Temple and Schur bounds for Cu₄ as a square

All 4 sites are Cu²⁺ (s = 1/2). H = Σ J Sᵢ·Sⱼ over 4 bonds (model values, cm⁻¹):
J = 40 on 1–2, 2–3, 3–4
J = 30 on 1–4
Bound E(S), the lowest energy of total spin S, and find the ground state's spin.

Bounds are rounded outwards (lower ones down, upper ones up), and the terms of Schur's sum are rounded up. Errors and differences come from the printed numbers.

With S(…) summing spins, H is H₀ = 40 S(1,3)·S(2,4) plus V = −10 S₁·S₄. If S(1,3) and S(2,4) have spins a and b, H₀ has Kambe's levels ε = −20 a(a+1) − 20 b(b+1) + 20 S(S+1). Also −10 S₁·S₄ ≥ −10×(1/2)×(1/2) = −2.5.

By Weyl, a sector's nth level is at least its nth ε − 2.5; ρ is this bound for n = 2. Its first Kambe state has ⟨H⟩ = η ≥ E, where each bond of V adds J × projection factors × the dot product of the groups it joins. V's squared elements w to other states follow from 6j symbols, and only nonzero ones are listed. Temple gives E ≥ η − Σw/(ρ − η) if η < ρ. The Schur complement gives E ≥ L if L < ρ and Σ w/(ε − 2.5 − L) ≤ η − L.

S = 1, 3 multiplets: (a, b) = (1, 1) at ε = −40, (0, 1) at 0, (1, 0) at 0.
  η = −40 − 10×(1/2)×(1/2)×(−1) = −37.5, and ρ = −2.5.
  To (0, 1) at 0: w = 10²×1/8 = 12.5
  To (1, 0) at 0: w = 10²×1/8 = 12.5
  Temple: E ≥ −37.5 − 25/35 ≥ −38.215.
  Schur: L = −38.201 works, as 12.5/35.701 + 12.5/35.701 ≤ 0.35014 + 0.35014 = 0.70028 ≤ 0.701.

S = 0, 2 multiplets: (a, b) = (1, 1) at ε = −80, (0, 0) at 0.
  η = −80 − 10×(1/2)×(1/2)×(−2) = −75, and ρ = −2.5.
  To (0, 0) at 0: w = 10²×3/16 = 18.75
  Temple: E ≥ −75 − 18.75/72.5 ≥ −75.259.
  Schur: L = −75.258 works, as 18.75/72.758 ≤ 0.2578 ≤ 0.258.

Diagonalization certifies −38.1156 ≤ E(1) ≤ −38.1155. Errors from that upper end, relative to η − E ≈ −37.5 + 38.1155 = 0.6155, with Schur and Ritz keeping the lowest Kambe states exactly:
  Weyl: ≥ −42.5 (712%)
  Temple: ≥ −38.215 (16%)
  1 state: ≥ −38.201 (14%), ≤ −37.5 (100%)
Second-order perturbation theory, −37.5 − 12.5/40 − 12.5/40 ≈ −38.1250, is too low by 1.5% of η − E.

For other spins Weyl gives E(2) ≥ 37.5 from (1, 1). So S = 0 is lowest, by between −38.1156 + 75 = 36.8844 and −38.1155 + 75.258 = 37.1425 cm⁻¹.